Consistent marginals for the XX ladder

Each cell n ∈ ℤ has two spins ½, with Pauli matrices (Xₙ, Yₙ, Zₙ) and (X′ₙ, Y′ₙ, Z′ₙ), and

H = Σₙ [XₙXₙ₊₁ + YₙYₙ₊₁ + X′ₙX′ₙ₊₁ + Y′ₙY′ₙ₊₁ + XₙX′ₙ + YₙY′ₙ].

Bound the ground-state energy per cell, e, by requiring a cluster's density matrix to look translation invariant.

Gaps and percentages come from the printed, rounded numbers, unless stated otherwise.

On the consecutive sites 1, 1′, 2, 2′, 3 (written 1…3), sharing each term equally among its copies gives

K = (1/2) (X₁X₂ + X₂X₃ + Y₁Y₂ + Y₂Y₃ + X₁X′₁ + X₂X′₂ + Y₁Y′₁ + Y₂Y′₂) + X′₁X′₂ + Y′₁Y′₂,

whose translates add up to H. The sectors of K begin at −3.97814 for even parity of the number of steps down from all spins up and −3.97814 for odd. So e ≥ −3.9782 (bounds are verified and rounded outwards). Averaged over translations, the true state has the same reduced density matrix (marginal) on sites 1, 1′, 2 and on 2, 2′, 3, and minimizing ⟨K⟩ under that condition raises the bound to −3.9288. To see what matters, each row below requires one more operator to have the same mean on all its copies in the cluster. Each was picked for its gain and simplicity, from up to 13 tried at that step.

operator | copies' means in the previous optimal density matrix | e ≥ | part of the full gain so far | lost if only this row is dropped (from unrounded values)
XₙX′ₙ | −0.533, −0.483 | −3.9732 | 10% | 15%
Y′ₙYₙ₊₁ | 0.425, 0.362 | −3.9675 | 22% | 58%
YₙY′ₙ | −0.529, −0.478 | −3.9623 | 32% | 15%
X′ₙXₙ₊₁ | 0.437, 0.372 | −3.9564 | 44% | 58%
Z′ₙZₙ₊₁ | 0.03, −0.06 | −3.9295 | 99% | 55%

The multipliers of these conditions add terms that cancel between translates. Rounded, they give the certificate

K′ = 0.5 X₁X₂ + 0.5 X₂X₃ + 0.5 Y₁Y₂ + 0.5 Y₂Y₃ + X′₁X′₂ + Y′₁Y′₂ + 0.3 X₁X′₁ + 0.7 X₂X′₂ + 0.3 Y₁Y′₁ + 0.7 Y₂Y′₂ + 0.6 Y′₁Y₂ − 0.6 Y′₂Y₃ + 0.6 X′₁X₂ − 0.6 X′₂X₃ + 0.6 Z′₁Z₂ − 0.6 Z′₂Z₃.

The sectors of K′ begin at −3.929704 for even parity and −3.929704 for odd. So e ≥ −3.9298. The last row's −3.9295 uses the multipliers before rounding, and the full −3.9288 uses all the conditions, in separate certificates.

Matrix-product states of bond dimension χ give e ≤ −3.332 (χ = 2), −3.464 (χ = 4), −3.481 (χ = 8) and −3.485 (χ = 16 to 32). The best product state found has −3.000, so the correlation energy is about 0.485. The table's three lower bounds impose no condition, equal means for the terms of H, and equal marginals. The gap from the third to −3.485 is given relative to the correlation energy.

best cluster tried of each length | states | no condition | terms of H | marginals | gap | time
1…2′ | 16 | −4.473 | −4.473 | −4.473 | 204% | 0.5 s
1…3 | 32 | −3.9782 | −3.967 | −3.9288 | 92% | 0.03 s
1…3′ | 64 | −3.871 | −3.757 | −3.738 | 52% | 0.04 s
1…4 | 128 | −3.721 | −3.664 | −3.631 | 30% | 0.1 s
1…4′ | 256 | −3.753 | −3.636 | −3.631 | 30% | 1 s

Hence −3.631 ≤ e ≤ −3.485. The lower bound comes from the marginals on sites 1…4, by a separate certificate that is not printed. On sites 1…4′, operators outside H close 3% of the gap left at −3.636.

uncertified mean (a selection) | optimum on 5 spins | on 8 | trial state
XₙXₙ₊₁ | −0.673 | −0.605 | −0.563
YₙYₙ₊₁ | −0.673 | −0.605 | −0.563
X′ₙX′ₙ₊₁ | −0.842 | −0.605 | −0.563
Y′ₙY′ₙ₊₁ | −0.842 | −0.605 | −0.563
XₙX′ₙ | −0.449 | −0.605 | −0.616
YₙY′ₙ | −0.449 | −0.605 | −0.616
Y′ₙYₙ₊₁ | 0.423 | 0.489 | 0.471
X′ₙXₙ₊₁ | 0.423 | 0.489 | 0.471

The optimum has entropy 1.00 bits on sites 1…3 but 1.84 on 1, 1′, 2, a drop that no translation-invariant state can have. On 1…4′ the drop is 1.4 bits.

With coefficient g on O = YₙYₙ₊₁ + Y′ₙY′ₙ₊₁ + YₙY′ₙ, equal marginals within sites 1…4 and freshly optimized trial states with χ ≤ 16 give:

g | e ≥ | e ≤ | product state | gap | ⟨O⟩ at the optimum | in the trial state
0.25 | −3.02409 | −3.02366 | −3.00000 | 1.8% | −0.198 | −0.191
0.5 | −3.1055 | −3.0976 | −3.0000 | 8.1% | −0.476 | −0.408
1 | −3.631 | −3.485 | −3.000 | 30% | −1.815 | −1.684
1.5 | −4.813 | −4.770 | −4.500 | 16% | −2.688 | −2.787
2 | −6.211 | −6.195 | −6.000 | 8.2% | −2.868 | −2.894